BN¹¹⁺ at a bond length of 3, 4dδ state: a lower bound for an excited state, by cutting at its nodes

An electron moves around two fixed nuclei on the z axis: A, of charge 7, at z = −1.5, and B, of charge 5, at z = 1.5. Its distances are a from A and b from B. In atomic units, without the constant Coulomb energy between A and B,
  H = −∇²/2 + V, with V = −7/a − 5/b.
Use the prolate spheroidal coordinates λ = (a + b)/3 and μ = (a − b)/3, and let p = λ² − μ², so that λ ≥ 1, −1 ≤ μ ≤ 1 and V = 4μ/(3p) − 8λ/p. The eigenfunctions with angular momentum 2 about the axis can be taken to be (x + iy)² times a function of λ times a function of μ. E is the energy of the one with one node in λ and no nodes in μ, named here by its united-atom limit. Numerically, E ≈ −2.78131 (computed). The task is to prove E ≥ −2.785 without a basis set.

With the factor (x + iy)² taken out, 4.5p(H + 2.785) acts as the sum of
  L = −(λ² − 1)∂²/∂λ² − 6λ∂/∂λ + 12.5325λ² − 36λ and
  M = −(1 − μ²)∂²/∂μ² + 6μ∂/∂μ + 6μ − 12.5325μ².
Let F be L's eigenvalue with one node, and G be M's with no nodes. If −2.785 is replaced by a higher energy, F + G falls, because p > 0, and it vanishes at E. So the claim is that F + G ≥ 0. Numerically F ≈ 3.8615 and G ≈ −3.8084, so the two lower bounds can afford to lose 0.0531 between them.

To bound an eigenvalue with n nodes, cut the range at any n points. Vanishing there is n conditions, so by the min–max principle the eigenvalue is at least the lowest of the pieces' own lowest eigenvalues, for functions that vanish at the cuts. Nothing is lost if the cuts are at the true nodes. By Barta's inequality, a piece's lowest eigenvalue is at least the infimum of w = Lφ/φ, or Mφ/φ, for any smooth φ that is positive inside it. Take φ to be exp(−S) times a factor that vanishes at the cuts, with separate coefficients in S on each piece. Each round works on one variable, and first tries moving its cuts, if any are free to move. If there are none, or that wins back too little of the loss, it adds a term instead. The terms to try are drawn at random from a short list, with some constants sized from the computed mean of λ on its outermost piece. They are judged by the total over the pieces, since moving the cuts can share out a gain. Optimized values are only computed. The losses come from the printed numbers, as does the final percentage, which is rounded up.

A hydrogen-like 4d orbital with this energy has its radial node at r ≈ 1.27. At that distance from the axis in the midplane, λ = √(1 + 4r²/9), so first cut at λ = 1.3. With only λ in S, some piece has no bound (computed), so include ln(λ) too.
On 1 ≤ λ ≤ 1.3, with φ = (1.3 − λ) exp(−αλ − β ln(λ)),
  w = −β(λ² − 1)/λ² + 6β + (6α − 36)λ + 12.5325λ² − 2β(λ² − 1)/(λ(1.3 − λ)) − 2α(λ² − 1)/(1.3 − λ) + 6λ/(1.3 − λ) − (β/λ + α)²(λ² − 1).
The best choice is α ≈ 6.93 and β ≈ −1.95, for which inf w ≈ 26.4.
On λ ≥ 1.3, with φ = (λ − 1.3) exp(−αλ − β ln(λ)),
  w = −β(λ² − 1)/λ² + 6β + (6α − 36)λ + 12.5325λ² + 2β(λ² − 1)/(λ(λ − 1.3)) + 2α(λ² − 1)/(λ − 1.3) − 6λ/(λ − 1.3) − (β/λ + α)²(λ² − 1).
The best choice is α ≈ 0.034 and β ≈ 7.31, for which inf w ≈ −9.6.

μ needs no cut.
On −1 ≤ μ ≤ 1, with φ = exp(−αμ),
  w = −α²(1 − μ²) + (6 − 6α)μ − 12.5325μ².
The best choice is α ≈ 1.000, for which inf w ≈ −12.5.

Round 1. The bounds lose 13 on F and 8.7 on G, so work on F. The lowest piece is λ ≥ 1.3. A piece's level rises as it shrinks, so adjust the cut numerically, towards equal bounds. Rounded, the new cut is at λ = 1.6031, and inf w on the pieces is 3.828 and 3.829.

Round 2. The bounds lose 0.034 on F and 8.7 on G, so work on G. The best S is about μ, for which w is −10.3, −3.9, −1.0, −2.8 and −8.4 at μ = −0.9, −0.5, 0, 0.4 and 0.8. Try another term in S:
  term | inf w
  1/(2 + μ) | −5.93
  μ⁶ | −6.74
  μ² | −4.35
  μ³ | −12.53
Keep μ², so that S = αμ + βμ².

Round 3. The bounds lose 0.034 on F and 0.54 on G, so work on G. The best S is about 1.215μ − 0.79μ², for which w is −2.93, −4.32, −3.06, −2.62 and −3.56 at μ = −0.9, −0.5, 0, 0.4 and 0.8. Try another term in S:
  term | inf w
  ln(2 − μ) | −3.8282
  1/(2 − μ) | −3.8507
  μ³ | −3.8611
  ln(1 + μ²) | −4.1588
  ln(2 + μ) | −4.0222
Keep ln(2 − μ), so that S = αμ + βμ² + γ ln(2 − μ).

Round 4. The bounds lose 0.034 on F and 0.020 on G, so work on F. An attempt to move the cut gains little. The piece whose bound is furthest below its own computed level is λ ≥ 1.6031, where the best S is about 3.43143λ − 0.59 ln(λ), for which w is 3.941, 3.878, 3.869, 6.321 and 24.199 at λ = 1.7, 2, 2.7, 4.5 and 8. Try another term in S:
  term | inf w on each piece
  1/(1 + λ) | 3.8424, 3.8330
  1/(3 + λ) | 3.8424, 3.8788
  λ² | 3.8410, 3.8288
  ln(1 + λ) | 3.8426, 3.8765
On the unbounded piece, λ² or λ³ would send w to −∞, so neither is ever used there, and the last entry in such a row is just the old bound.
Keep 1/(3 + λ), which has the highest total, so that S = αλ + β ln(λ) + γ/(3 + λ).

The bounds are now about 3.8424 and −3.8282, whose sum is safely positive. So it is enough to prove F ≥ 3.835 and G ≥ −3.835. On each piece, try subsets of the terms, and keep the fewest that leave room for rounding. Round their coefficients one at a time, optimizing the rest again. With these rounded coefficients, each piece's inequality is one for a polynomial on an interval, and is proved by Bernstein subdivision:
  1 ≤ λ ≤ 1.6031: φ = (1.6031 − λ) exp(−S) with S = 3.493λ − 0.16 ln(λ) + 7/(3 + λ) gives w ≥ 3.835
  λ ≥ 1.6031: φ = (λ − 1.6031) exp(−S) with S = 3.485λ + 8.7/(3 + λ) gives w ≥ 3.835
  −1 ≤ μ ≤ 1: φ = exp(−S) with S = 5.48μ + 0.18μ² + 8 ln(2 − μ) gives w ≥ −3.835
Hence F + G ≥ 0, and E ≥ −2.785, which is within 0.14% of the computed E.